A particle in a wavy disc with the harmonics 1, 2 and 6

A hard wall follows (ρ cos t, ρ sin t), with ρ = 1 + 0.3 cos t + 0.1 cos 2t − 0.05 cos 6t. Bound the lowest eigenvalue λ of the continuum −∇² inside.

Bounds, including those on the sums u and v, are rounded outwards (lower ones down, upper ones up). Percentages come from the printed bounds.

The area is 1.05125π, so Faber–Krahn gives λ ≥ 5.501. In polar coordinates, these two sums solve −∇²ψ = k²ψ exactly, for k = 2.34 and 2.4:

u = J₀(2.34r) + 0.72 J₁(2.34r) cos θ + 0.4 J₂(2.34r) cos 2θ − 0.08 J₃(2.34r) cos 3θ + 0.06 J₄(2.34r) cos 4θ + 4.7 J₅(2.34r) cos 5θ − 45 J₆(2.34r) cos 6θ + 160 J₇(2.34r) cos 7θ − 260 J₈(2.34r) cos 8θ
v = J₀(2.4r) + 0.78 J₁(2.4r) cos θ + 0.43 J₂(2.4r) cos 2θ − 0.16 J₃(2.4r) cos 3θ + 0.41 J₄(2.4r) cos 4θ + 3.1 J₅(2.4r) cos 5θ − 37 J₆(2.4r) cos 6θ + 130 J₇(2.4r) cos 7θ − 210 J₈(2.4r) cos 8θ

Along the part of the wall that symmetry doesn't repeat, with each term rounded to four decimals and left out if that gives zero:

t | r | u on the wall | v on the wall
0° | 1.350 | −0.3091 + 0.2000 + 0.1940 − 0.0269 + 0.0092 + 0.2507 − 0.6739 + 0.5668 − 0.1886 = 0.0222 | −0.3303 + 0.1912 + 0.2071 − 0.0559 + 0.0679 + 0.1834 − 0.6325 + 0.5407 − 0.1838 = −0.0122
15° | 1.376 | −0.3255 + 0.1759 + 0.1672 − 0.0196 + 0.0049 + 0.0702 − 0.1659 + 0.1088 = 0.0160 | −0.3450 + 0.1652 + 0.1779 − 0.0406 + 0.0358 + 0.0513 − 0.1581 + 0.1060 = −0.0075
30° | 1.360 | −0.3154 + 0.1675 + 0.0968 − 0.0047 − 0.2237 + 0.6999 − 0.5140 + 0.0995 = 0.0059 | −0.3360 + 0.1591 + 0.1033 − 0.0346 − 0.1636 + 0.6568 − 0.4901 + 0.0969 = −0.0082
45° | 1.212 | −0.1997 + 0.2024 + 0.0158 − 0.0067 − 0.1127 + 0.2007 − 0.0842 = 0.0156 | −0.2277 + 0.2053 + 0.0331 − 0.0493 − 0.0828 + 0.1921 − 0.0823 = −0.0116
60° | 1.050 | −0.0268 + 0.1827 − 0.0880 + 0.0167 − 0.0021 + 0.0424 − 0.1727 + 0.0554 + 0.0141 = 0.0217 | −0.0583 + 0.1919 − 0.0965 + 0.0353 − 0.0155 + 0.0313 − 0.1634 + 0.0532 + 0.0138 = −0.0082
75° | 0.991 | 0.0453 + 0.1000 − 0.1446 + 0.0104 + 0.0017 + 0.0631 − 0.0729 + 0.0091 = 0.0121 | 0.0137 + 0.1059 − 0.1592 + 0.0220 + 0.0128 + 0.0467 − 0.0701 + 0.0089 = −0.0193
90° | 0.950 | 0.0976 − 0.1598 + 0.0030 + 0.0986 − 0.0131 = 0.0263 | 0.0664 − 0.1764 + 0.0221 + 0.0935 − 0.0128 = −0.0072
105° | 0.836 | 0.2495 − 0.1079 − 0.1187 − 0.0069 + 0.0009 − 0.0288 + 0.0232 + 0.0024 = 0.0137 | 0.2205 − 0.1164 − 0.1319 − 0.0147 + 0.0070 − 0.0214 + 0.0224 + 0.0024 = −0.0321
120° | 0.750 | 0.3661 − 0.2089 − 0.0590 − 0.0074 − 0.0006 − 0.0090 − 0.0255 − 0.0058 + 0.0010 = 0.0509 | 0.3400 − 0.2268 − 0.0658 − 0.0158 − 0.0048 − 0.0067 − 0.0243 − 0.0056 + 0.0010 = −0.0088
135° | 0.788 | 0.3146 − 0.2962 − 0.0059 − 0.0015 + 0.0160 − 0.0114 − 0.0031 = 0.0125 | 0.2871 − 0.3206 − 0.0127 − 0.0114 + 0.0119 − 0.0110 − 0.0030 = −0.0597
150° | 0.840 | 0.2435 − 0.3608 + 0.0690 − 0.0010 + 0.0265 + 0.0491 + 0.0216 + 0.0025 = 0.0504 | 0.2144 − 0.3888 + 0.0766 − 0.0072 + 0.0196 + 0.0466 + 0.0208 + 0.0025 = −0.0155
165° | 0.797 | 0.3024 − 0.4046 + 0.1114 + 0.0061 + 0.0008 − 0.0062 + 0.0045 + 0.0017 = 0.0161 | 0.2746 − 0.4376 + 0.1239 + 0.0130 + 0.0059 − 0.0046 + 0.0043 + 0.0016 = −0.0189
180° | 0.750 | 0.3661 − 0.4178 + 0.1181 + 0.0074 + 0.0013 − 0.0179 − 0.0255 − 0.0115 − 0.0021 = 0.0181 | 0.3400 − 0.4536 + 0.1316 + 0.0158 + 0.0095 − 0.0133 − 0.0243 − 0.0111 − 0.0020 = −0.0074

A fine grid with a bound on the second derivative proves u ≥ 0.0056 and v ≤ −0.0044 on the whole wall. As v(0) = 1, a nodal domain of v lies inside, so λ ≤ 2.4² = 5.76. If u were negative somewhere inside, that nodal domain would have the level 2.34², and so by Faber–Krahn an area of at least 1.056π. The area 1.05125π is too small. So u is positive, and by Barta λ ≥ 2.34² = 5.4756, which falls short of the first bound. Linear programs for the coefficients, which must leave a margin for the gaps in the grid, give:

highest order | lower | upper | gap/upper | time
0 | 3.0 | 10.4 | 71% | 0.2 s
1 | 4.46 | 7.13 | 37% | 0.4 s
2 | 5.07 | 6.17 | 18% | 0.4 s
4 | 5.10 | 6.10 | 16% | 0.5 s
7 | 5.44 | 5.84 | 6.8% | 0.9 s
11 | 5.57 | 5.70 | 2.3% | 1.3 s
17 | 5.592 | 5.682 | 1.6% | 1.8 s

The best lower bound, 5.592, beats Faber–Krahn by 1.7%.